Density-matrix bounds for HBCl⁻ as the B–Cl bond stretches, (8e, 7o)

The model geometry is Cs, with these bond lengths in Å: B–Cl 1.93; B–H 1.27. Angle: H–B–Cl 97°. From there B–Cl is set to r = 1.6, 1.93, 2.3, 2.8, 3.3 and 3.9 Å, the pieces moving rigidly. At each point H is the Coulomb Hamiltonian of 8 electrons in the 7 natural orbitals of a ¹A′ CASSCF/cc-pVDZ solution, with 8 inner orbitals (7 a′, 1 a″) kept full. This finite model is defined by its integrals in double precision, and its lower bounds say nothing about the continuum.

Orbitals at 1.93 Å (Cs labels; main atomic weights):
1 (a″): Cl 3pπ
2 (a′): σ(B–Cl); Cl 3p 69%, B 2p 13%
3 (a′): σ(B–H); H 1s 51%, B 2p 32%
4 (a′): on B; B 2s 54%, B 2p 42%
5 (a″): B 2pπ
6 (a′): σ*(B–H); B 2p 42%, H 1s 42%
7 (a′): σ*(B–Cl); B 2p 53%, Cl 3p 19%, non-valence 10%

E(r) is H's lowest singlet eigenvalue, in millihartree (mEh) from −484.707 hartree. The correlation energy will mean its depth below the restricted Hartree–Fock solution of H that is reached from Φ, the closed-shell determinant of these orbitals with most weight in that state. How do the lower bounds hold up along this path, and do MP2 or coupled cluster fall below them?

Energy bounds are rounded outwards (lower ones down, upper ones up), and MP2, CCSD and CCSD(T) energies towards E. The bounds' gaps, and the percentages that follow, come from the printed numbers.

⟨H⟩ is linear in the one- and two-electron density matrices (the moments), so its minimum under conditions that every state obeys is a lower bound, here certified in interval arithmetic. The minimizing moments are called the optimum. With annihilators a, occupations n = a†a and their total N, ⟨B†B⟩ ≥ 0 for any linear combination B of monomials aa (D), a†a† (Q) or a†a (G). For aaa (T1) or a†aa (T2), the three-electron terms cancel in ⟨B†B + BB†⟩ ≥ 0. The moments are spin-invariant, and obey the sum rules ⟨X(N − 8)⟩ = ⟨XS_z⟩ = 0 for X = 1 or a†a.

Full CI gives the trial state Ψ (¹A′), which is numerically exact, so the gaps below are the lower bounds' own slack.
r | natural occupations | weight of Φ | correlation energy | E ≤
1.6 Å | 1.99 1.99 1.98 1.91 0.09 0.02 0.01 | 0.94 | 46.5 | 2.302
1.93 Å | 2.00 1.98 1.98 1.90 0.10 0.02 0.02 | 0.93 | 49.4 | −49.418
2.3 Å | 2.00 1.99 1.98 1.88 0.09 0.04 0.02 | 0.93 | 50.4 | −48.007
2.8 Å | 2.00 2.00 1.98 1.87 0.08 0.05 0.02 | 0.92 | 52.0 | −36.363
3.3 Å | 2.00 2.00 1.98 1.86 0.08 0.06 0.02 | 0.92 | 53.4 | −28.027
3.9 Å | 2.00 2.00 1.98 1.86 0.08 0.07 0.02 | 0.92 | 54.3 | −21.922

Lower bounds, with each gap as a share of the correlation energy:
r | DQ | DQG | DQG+T1 | DQG+T1+T2
1.6 Å | −72.1 (160%) | −1.87 (9.0%) | 1.119 (2.5%) | 2.242 (0.13%)
1.93 Å | −115.4 (134%) | −54.16 (9.6%) | −50.652 (2.5%) | −49.485 (0.14%)
2.3 Å | −90.9 (85%) | −52.28 (8.5%) | −49.229 (2.4%) | −48.056 (0.097%)
2.8 Å | −64.1 (53%) | −39.07 (5.2%) | −37.011 (1.2%) | −36.379 (0.031%)
3.3 Å | −51.0 (43%) | −30.15 (4.0%) | −28.538 (0.96%) | −28.034 (0.013%)
3.9 Å | −42.5 (38%) | −23.736 (3.3%) | −22.371 (0.83%) | −21.926 (0.0074%)
mean seconds | 0.2 | 0.3 | 0.6 | 3.3

Next is the DQG optimum, uncertified. An eigenvalue is the least value of a condition's mean square over B with coefficients of norm 1 (– if above −10⁻⁵).
r | DQG gap | largest difference from Ψ's occupations | T1 eigenvalue | T2 eigenvalue | gap closed by T1
1.6 Å | 4.172 | 0.0087 | −0.0053 | −0.0065 | 72%
1.93 Å | 4.742 | 0.014 | −0.0064 | −0.0081 | 74%
2.3 Å | 4.273 | 0.016 | −0.0053 | −0.0082 | 71%
2.8 Å | 2.707 | 0.0063 | −0.0042 | −0.0069 | 76%
3.3 Å | 2.123 | 0.0047 | −0.0039 | −0.0074 | 76%
3.9 Å | 1.814 | 0.0050 | −0.0035 | −0.0074 | 75%

At 1.93 Å, where the DQG gap is largest in mEh, Ψ has the leading weights |2222000⟩ 0.931, |2220200⟩ 0.046, |2202020⟩ 0.0072 (digits are occupations of that point's natural orbitals, in order). The DQG optimum violates T1, for example on orbitals 3 [σ(B–H)], 4 [on B], 6 [σ*(B–H)] and 7 [σ*(B–Cl)]. Take B₁ = a₄↓a₄↑a₃↑, B₂ = a₆↓a₆↑a₃↑ and B₃ = a₇↑a₆↓a₃↑ (braces are anticommutators).
rounded mean of | Ψ | DQG
{B₁†, B₁} = n₃↑n₄↑n₄↓ + (1−n₃↑)(1−n₄↑)(1−n₄↓) = 1 − n₃↑ − n₄↑ − n₄↓ + n₃↑n₄↑ + n₃↑n₄↓ + n₄↑n₄↓ | 0.9406 | 0.9405
{B₂†, B₂} = n₃↑n₆↑n₆↓ + (1−n₃↑)(1−n₆↑)(1−n₆↓) | 0.0025 | 0.0016
{B₃†, B₃} = n₃↑n₆↓n₇↑ + (1−n₃↑)(1−n₆↓)(1−n₇↑) | 0.0014 | 0.0007
{B₁†, B₂} = [n₃↑ + (1−n₃↑)]a†₄↑a†₄↓a₆↓a₆↑ = a†₄↑a†₄↓a₆↓a₆↑ | −0.0231 | −0.0362
{B₁†, B₃} = [n₃↑ + (1−n₃↑)]a†₄↑a†₄↓a₇↑a₆↓ = a†₄↑a†₄↓a₇↑a₆↓ | −0.0166 | −0.0292
{B₂†, B₃} = −[n₃↑n₆↓ − (1−n₃↑)(1−n₆↓)]a†₆↑a₇↑ = (1 − n₃↑ − n₆↓)a†₆↑a₇↑ | −0.0006 | −0.0005
For B = B₁ + 9B₂ + 10B₃, the last column gives ⟨B†B + BB†⟩ = 0.9405 + 81×0.0016 + 100×0.0007 − 18×0.0362 − 20×0.0292 − 180×0.0005 = −0.1855, against 0.4273 in Ψ. Alone, this 3×3 block gives E ≥ −54.04, closing 2.5% of the gap.

That optimum also violates T2, for example on orbitals 4 [on B], 6 [σ*(B–H)] and 7 [σ*(B–Cl)]. Take B₁ = a†₇↓a₆↑a₄↑ and B₂ = a†₆↓a₆↑a₄↑.
rounded mean of | Ψ | DQG
{B₁†, B₁} = n₄↑n₆↑(1−n₇↓) + (1−n₄↑)(1−n₆↑)n₇↓ = n₇↓ + n₄↑n₆↑ − n₄↑n₇↓ − n₆↑n₇↓ | 0.0097 | 0.0062
{B₂†, B₂} = n₄↑n₆↑(1−n₆↓) + (1−n₄↑)(1−n₆↑)n₆↓ | 0.0011 | 0.0001
{B₁†, B₂} = −[n₄↑n₆↑ − (1−n₄↑)(1−n₆↑)]a†₆↓a₇↓ = (1 − n₄↑ − n₆↑)a†₆↓a₇↓ | −0.0016 | −0.0030
In the last column the cross term's size exceeds the Cauchy–Schwarz limit √(0.0062×0.0001) = 0.0008. For B = B₁ + 2B₂, ⟨B†B + BB†⟩ = 0.0062 + 4×0.0001 − 4×0.0030 = −0.0054, against 0.0077 in Ψ. Alone, this 2×2 block gives E ≥ −54.09, closing 1.5% of the gap.

At 3.9 Å, Ψ has the leading weights |2222000⟩ 0.919, |2220200⟩ 0.038, |2220020⟩ 0.032. The DQG optimum violates T2, for example on orbitals 3 [σ(B–H)], 4 [on B] and 7 [σ*(B–H)]. For B = a†₄↓a₇↑a₃↑, {B†, B} = n₃↑(1−n₄↓)n₇↑ + (1−n₃↑)n₄↓(1−n₇↑) = n₄↓ − n₃↑n₄↓ + n₃↑n₇↑ − n₄↓n₇↑ has the mean 0.0005 in Ψ, but −0.0013 in that optimum. Alone, this inequality, the better of two tried, gives E ≥ −23.591, closing 8.0% of the gap.

MP2, CCSD (iterated from the CISD amplitudes) and CCSD(T) are floating-point values for the same H, on the restricted Hartree–Fock solution that Φ relaxes to.
r | HOMO–LUMO gap (hartree) | MP2 | CCSD | CCSD(T)
1.6 Å | 0.44 | 20.1 | 2.55 | 2.372
1.93 Å | 0.45 | −29.3 | −48.92 | −49.281
2.3 Å | 0.47 | −26.2 | −47.63 | −47.919
2.8 Å | 0.48 | −12.3 | −36.242 | −36.330
3.3 Å | 0.47 | −2.5 | −27.958 | −27.993
3.9 Å | 0.43 | 4.4 | −21.863 | −21.887
All the values shown lie above the upper bounds, and so above E.

One point's lower bound and another's upper bound enclose E(3.9 Å) − E(1.93 Å), which the trial energies put at 27.496.
conditions | at least | at most | width over that
DQG | −23.736 − (−49.418) = 25.682 | −21.922 − (−54.16) = 32.238 | 24%
DQG+T1 | −22.371 − (−49.418) = 27.047 | −21.922 − (−50.652) = 28.73 | 6.1%
DQG+T1+T2 | −21.926 − (−49.418) = 27.492 | −21.922 − (−49.485) = 27.563 | 0.26%
DQG+T1 proves that 1.93 Å is the lowest of these points in this orbital space, whereas DQG cannot rule out 2.3 Å.